The Hartree–Fock weight in 1,4-dinitrobenzene, from energy moments

1,4-Dinitrobenzene, C₆H₄N₂O₄, has the SMILES O=[N+]([O-])c1ccc([N+](=O)[O-])cc1, whose order numbers its heavy atoms. It is held planar, with these (y, z) in Å and their images under y → −y and z → −z: O1 (1.09, 3.41), N2 (0, 2.84), C4 (0, 1.37), C5 (1.22, 0.70). Hydrogens lie on the outer bisectors, with C–H = 1.09 Å. Ĥ is the Coulomb Hamiltonian of 8 of its 14 valence π electrons (78 electrons in all are frozen) in 9 orbitals: π₄² π₅² π₆² π₇² of Hartree–Fock (RHF) in 6-31G, and the 5 virtual π combinations closest to the STO-3G space. Its rounded integrals define a finite-basis problem, not the continuum one. Energies are in mEh, with totals counted from E(RHF) = −637.317 Eh. The Fock levels are π₄ −467, π₅ −467, π₆ −428 (32% each on C4 and C7), π₇ −404, π₈ 33 (12% each on N2 and N8), π₉ 94 (21% each on N2 and N8), π₁₀ 158, π₁₁ 202 (22% each on C4 and C7) and π₁₂ 387. Percentages are uncertified weights of orbitals on atoms and, below, of vectors in excitations i → a of the RHF determinant (only the largest are listed).

ψ is the lowest of 1368 ¹Ag states (in D₂h), with energy E₀. Bound w = |⟨Φ|ψ⟩|², for the RHF determinant Φ, from its Lanczos coefficients a_k (diagonal) and b_k, which encode its energy moments, and a sharp floor under the second level. Bounds are rounded outwards. Widths are taken from the printed bounds; other table entries, intermediate steps and diagnostics use unrounded values.

As exceptions, (V/D)², the share of the variance and the share of the slack come from the printed numbers.

The second ¹Ag level (19% π₄ π₅ → π₈ π₉), rounded down, is β = 147. A verified Cholesky factorization of Ĥ − β plus a rank-one term proves that only ψ lies below it (this step needs the whole matrix, and is not timed below). So w is Φ's whole weight below 147. These are the heaviest excitations in ψ, each with the norm V and mean energy D of its part of ĤΦ, and the first-order weight (V/D)² (all uncertified):
excitation | coupling V | energy D | (V/D)² | weight in ψ
π₄ π₅ → π₈ π₉ | 131 | 1097 | 0.014 | 0.039
π₇² → π₁₀² | 82 | 642 | 0.016 | 0.012
π₅² → π₉² | 74 | 804 | 0.0085 | 0.011
π₄² → π₉² | 72 | 803 | 0.0080 | 0.011
π₄ π₅ → π₉ π₁₁ | 80 | 1225 | 0.0043 | 0.0099

Their V² make up 50% of the variance, b₁² = 286.24². With a₁ = 0, Cantelli's inequality gives w ≥ 147²/(147² + 286.24²) ≈ 0.208. Next, a₂ = 747.16, so the Ritz values are 373.58 ∓ √(373.58² + 286.24²) = −97.05 and 844.21. As E₀ is below the first, averaging (Ĥ − 844.21)² in Φ gives w ≤ (286.24² + 844.21²)/941.26² ≈ 0.897 (Gauss). For the other side, the pivots of the Lanczos matrix minus β start from d₁ = −147, with d₂ = 747.16 − 147 + 286.24²/147 = 1157.5. Closing the chain with a* = β + b₂²/d₂ = 147 + 441.74²/1157.5 = 315.6 makes β an eigenvalue, with the levels −163, 147 and 1078.8 (Gauss–Radau) and the lowest eigenvector (1, −0.5696, 0.5257). No spectrum with these moments has less weight below β (Chebyshev–Markov–Stieltjes), so w ≥ 1/(1 + 0.5696² + 0.5257²) ≈ 0.624.

Repeating this for 8 steps (7 ms to find a_k and b_k), the lowest levels also enclose E₀ (Lehmann, Ritz). The last column uses the uncertified w = 0.8421:
k | a_k | b_k | d_k | a* | E₀ ≥ | E₀ ≤ | w ≥ | w ≤ | width/(1 − w)
1 | 0 | 286 | −147 | −410 | −557.4 | 0 | 0.208 | 1 | 5.0
2 | 747 | 442 | 1158 | 316 | −163.1 | −97.0 | 0.624 | 0.897 | 1.7
3 | 1390 | 571 | 1075 | 451 | −123.4 | −112.2 | 0.789 | 0.857 | 0.43
4 | 1709 | 747 | 1258 | 591 | −117.0 | −114.6 | 0.830 | 0.848 | 0.11
5 | 1717 | 869 | 1126 | 817 | −115.88 | −115.20 | 0.8386 | 0.8446 | 0.038
6 | 1797 | 899 | 980 | 971 | −115.64 | −115.40 | 0.8407 | 0.8432 | 0.016
7 | 1866 | 755 | 895 | 784 | −115.558 | −115.489 | 0.84160 | 0.84243 | 0.0053
8 | 1802 | 842 | 1018 | 843 | −115.533 | −115.511 | 0.84190 | 0.84220 | 0.0019

At k = 3, 78% of the slack is in the lower bound, whose spectrum puts 0.11 at 147. The true second level has 1.7×10⁻⁸, and the heaviest excited levels have 0.012 at 412 (28% π₆² → π₈²), 0.050 at 553 (19% π₄ π₅ → π₈ π₉) and 0.021 at 562 (11% π₅ π₇² → π₈² π₁₀), uncertified. Lowering β to 16 or −63 would leave w ≥ 0.666 or 0.303. Knowing E₀ = −115.52 would give Eckart's w ≥ 147/262.52 ≈ 0.559, and Gordon's w ≤ 1/(1 + (115.52/286.24)²) ≈ 0.860, and then [0.802, 0.846] at k = 2, [0.8359, 0.8433] at k = 3 and [0.8407, 0.8426] at k = 4.